Intensity-dependent Rabi model with a Kerr term: can a converged truncation be trusted?

A doublet (σz = ±1, σ₊ = σ₋† = |↑⟩⟨↓|) couples to an untruncated oscillator a. In units of a's quantum,
H = a†a + 4σz + 0.001a†²a² + 0.6(a√(a†a) + √(a†a)a†)(σ₊ + σ₋).
Among the states that H connects to |0,↓⟩ (no quanta), the lowest level seems to settle when a few are kept. Is that plateau the sector's ground energy?

Bounds are rounded outwards (lower ones down, upper ones up). Gaps and percentages come from the printed numbers.

a√(a†a)σ₊ annihilates |0,↓⟩, and √(a†a)a†σ₊ and √(a†a)a†σ₋ alternately generate |0,↓⟩, |1,↑⟩, |2,↓⟩, |3,↑⟩, |4,↓⟩, …. In this chain d(n) = ⟨n|H|n⟩ and β(n) = ⟨n−1|H|n⟩², counting sites from 0.
|2j,↓⟩: d(2j) = 2j − 4 + 0.001(2j)(2j−1) = 0.004j² + 1.998j − 4, β(2j) = 0.36(2j)².
|2j+1,↑⟩: d(2j+1) = (2j+1) + 4 + 0.001(2j+1)(2j) = 0.004j² + 2.002j + 5, β(2j+1) = 0.36(2j+1)².
Thus d = −4, 5, −1.998, 7.006, 0.012, 9.02, 2.03, 11.042, … and β = 0, 0.36, 1.44, 3.24, 5.76, 9, 12.96, 17.64, ….

Cut after sites 1, 2, 3, 4, 6 and 8, the chain gives the upper bounds −4.0398237, −4.0431702, −4.0437842, −4.0438943, −4.0439289 and −4.0439320.

Further along, a flat wave of alternating sign has about this energy:
n | (d(n) + d(n+1))/2 | β(n+1) | β(n+2) | mean d minus both √β
2 | 2.504 | 3.24 | 5.76 | −1.70
4 | 4.516 | 9 | 12.96 | −2.08
10 | 10.6 | 43.56 | 51.84 | −3.20
20 | 20.9 | 158.76 | 174.24 | −4.90
40 | 42.1 | 605.16 | 635.04 | −7.70
100 | 110.5 | 3672.36 | 3745.44 | −11.3
200 | 240.5 | 14544.36 | 14689.44 | −1.30
400 | 560.5 | 57888.36 | 58177.44 | 78.7

For any weight q > 0, a link can lower the energy by at most qψ(n)² + (β/q)ψ(n−1)², by a completed square. So H ≥ diag R, with R(n) = d(n) − q(n) − β(n+1)/q(n+1) and q(0) = 0. The weights q(2j) = 0.6(2j) and q(2j+1) = 0.64(2j+1) give
R(2j) = 0.004j² + 1.998j − 4 − 0.6(2j) − 0.5625(2j+1) = 0.004j² − 0.327j − 4.5625,
R(2j+1) = 0.004j² + 2.002j + 5 − 0.64(2j+1) − 0.6(2j+2) = 0.004j² − 0.478j + 3.16.
So the lowest energy is E ≥ R(82) = −11.2455.

Now keep up to 154 sites exact. For the tail, q(2j) = 0.6(2j) and q(2j+1) = 0.625(2j+1) give
R(2j) = 0.004j² + 1.998j − 4 − 0.6(2j) − 0.576(2j+1) = 0.004j² − 0.354j − 4.576,
R(2j+1) = 0.004j² + 2.002j + 5 − 0.625(2j+1) − 0.6(2j+2) = 0.004j² − 0.448j + 3.175.
Positive Schur pivots on those sites prove each lower bound. With S = d(0) − E ≈ 6.52:
last site kept | lower (pivots) | upper (chain cut there) | gap/S | time
19 | −12.41 (tail) | −4.04 | 1.3 | 5 ms
37 | −12.41 (tail) | −5.35 | 1.1 | 6 ms
62 | −12.41 (tail) | −7.92 | 0.69 | 10 ms
90 | −12.40 (tail) | −9.73 | 0.41 | 10 ms
120 | −11.29 (tail) | −10.46 | 0.13 | 20 ms
153 | −10.522703 | −10.522644 | 9.0e-6 | 20 ms
(tail): set by the least R further out.

So the plateau is misleading: E lies at least 6.47 below −4.0439320. The last trial state peaks on site 98, |98,↓⟩, with ⟨a†a⟩ ≈ 99.5 and ⟨σz⟩ ≈ −0.034, where the chain cut after site 8 has ⟨a†a⟩ ≈ 0.0112 and ⟨σz⟩ ≈ −0.989 (uncertified). The first bound is short by 11% of S.